Is there a gap in a qubit chain with the move 010 ↔ 100?

Each site of an infinite chain has the states |0⟩, |1⟩, and H = Σhᵢ, where hᵢ acts on 3 consecutive sites as P₁ + P₂, with orthogonal projectors on
P₁: 3|010⟩ − 2|100⟩
P₂: the span of |001⟩, |111⟩
Bound Δ, the infimum of the positive spectrum over all finite defects and domain walls between zero-energy states.

All bounds are rounded outwards (lower ones down, upper ones up). The percentage width comes from the printed bounds, as does the percentage after “at least”, which is rounded down.

The moves conserve the count N(1). Up to period 3, the repeating patterns on which no term acts are 0 and 011.

Upper bounds. H maps a finite defect in such patterns only to other shapes and positions of it, and any positive level among these is at least Δ (z is the Bloch phase per step, tried at ±1). A search of hundreds of defects for low levels gave these examples:
- …000 110 101101… and …000 1110 011011… form a closed class, which stays in place. On it 13H = [[22,−6], [−6,43]]. Here the lowest level is (65 − 3√65)/26 ≤ 1.570.
- …000 1 000… only hops, in steps of 1. On it 13H = 26 − 6z − 6z⁻¹. At z = 1 this is 14/13.
- …101101 011011… and …011011 10 011011… form a closed class, which stays in place. On it 13H = [[9,−6], [−6,30]]. Here the lowest level is (39 − 3√65)/26 ≤ 0.5698.
- …110110 000… reaches more than 1000 shapes. Keeping 3, 10, 40, 200, 1000 of them, always adding the narrowest neighbour (widths up to 3, 5, 7, 9, 12), and minimizing ⟨H²⟩/⟨H⟩, which ignores zero modes, gives Δ ≤ 0.281, 0.1550, 0.153474, 0.153462, 0.153462.

On 4 sites, h₁+h₂ splits the strings on which it acts into connected classes:
0001 (and 3 more with this spectrum): 1
0010 0100 1000: [[22,−6,0], [−6,13,−6], [0,−6,4]]/13, characteristic polynomial (x − 1)(169x² − 338x + 16), eigenvalues (13 − 3√17)/13, 1, (13 + 3√17)/13
0101 1001: [[9,−6], [−6,17]]/13, characteristic polynomial 13x² − 26x + 9, eigenvalues (13 − 2√13)/13, (13 + 2√13)/13
1010 1100: [[9,−6], [−6,4]]/13, eigenvalues 0, 1
1111: 2

On 5 sites, h₁+h₂+h₃ has these classes:
00001 (and 5 more with this spectrum): 1
00010 00100 01000 10000: [[22,−6,0,0], [−6,26,−6,0], [0,−6,13,−6], [0,0,−6,4]]/13, characteristic polynomial (x − 1)(169x³ − 676x² + 656x − 32), eigenvalues 0.0515, 1, 1.51, 2.44
00101 01001 10001: [[22,−6,0], [−6,26,−6], [0,−6,17]]/13, eigenvalues 1, 20/13, 32/13
00111 (and 2 more with this spectrum): 2
01010 01100 10010 10100 11000: [[18,−6,−6,0,0], [−6,4,0,0,0], [−6,0,26,−6,0], [0,0,−6,13,−6], [0,0,0,−6,4]]/13, eigenvalues 0.0465, 0.126, 1, 1.43, …
01011 10011 (and 2 more with this spectrum): [[9,−6], [−6,17]]/13, characteristic polynomial 13x² − 26x + 9, eigenvalues (13 − 2√13)/13, (13 + 2√13)/13
11111: 3

Lower bounds. Let εₘ be the least nonzero level of m consecutive terms with open ends. Terms more than 2 apart commute, so their products are ≥ 0, and ‖h‖ ≤ 1. Squaring the block and adding its translates, as Knabe did, then gives Δ ≥ (mεₘ − 2²)/(m − 2), which no length below makes positive. More flexibly, a semidefinite program makes Σᵢⱼhᵢhⱼ/(m − |i − j|) − γΣhᵢ/m + Y⊗1 − 1⊗Y ≥ 0 on the block, where Y acts on the excited states of m − 1 terms, within each class of strings that they connect. Over all translates Y cancels and only distant products are missing, so H² ≥ γH and Δ ≥ γ.
m | largest matrix | εₘ ≥ | in the class of | unknowns in Y | γ | seconds
3 | 5 | 0.0465 | 01010 | 15 | fails (≈ −0.64) | 0.03
4 | 9 | 0.0514 | 001010 | 50 | 0.115 | 0.2
5 | 14 | 0.0516 | 0000010 | 141 | 0.1490 | 0.3
6 | 28 | 0.0516 | 00000010 | 421 | 0.15288 | 0.7
7 | 48 | 0.0516 | 000000010 | 1283 | 0.153417 | 2
8 | 90 | 0.0516 | 0000000010 | 4155 | 0.153458 | 14
9 | 165 | 0.0516 | 00000000010 | – | not run | 0.3

What mattered at m = 7. Each version of that inequality is limited by a worst block state (uncertified), whose products at distance 0, 1, … add up to about the best γ, in units of its energy. With Y = 0 it has ≈0, ≈0, 2, ≈0, 56, 2, 40% of its energy on successive terms, whereas Y forces equal shares.
version | % of its energy in the leading parts of h | products by distance | γ
Y = 0 | P₁: 96, P₂: 4 | 1.000, −0.113, −1.160, 0.072, 0.041, ≈0, ≈0 | none
no products beyond distance 2 | P₁: 87, P₂: 13 | 1.000, −0.393, −0.705 | none
full | P₁: 94, P₂: 6 | 1.000, −0.357, −0.678, 0.162, 0.023, 0.003, 0.0004 | 0.153417

So 0.153458 ≤ Δ ≤ 0.153462, a width of 0.0026% of the upper bound. The level ε₉ ≤ 0.0517, with 41, 55, 4, <1, ≈0, ≈0, ≈0, ≈0, ≈0% of its energy on successive terms, lies at least 66% below Δ: the ends put it inside the bulk gap.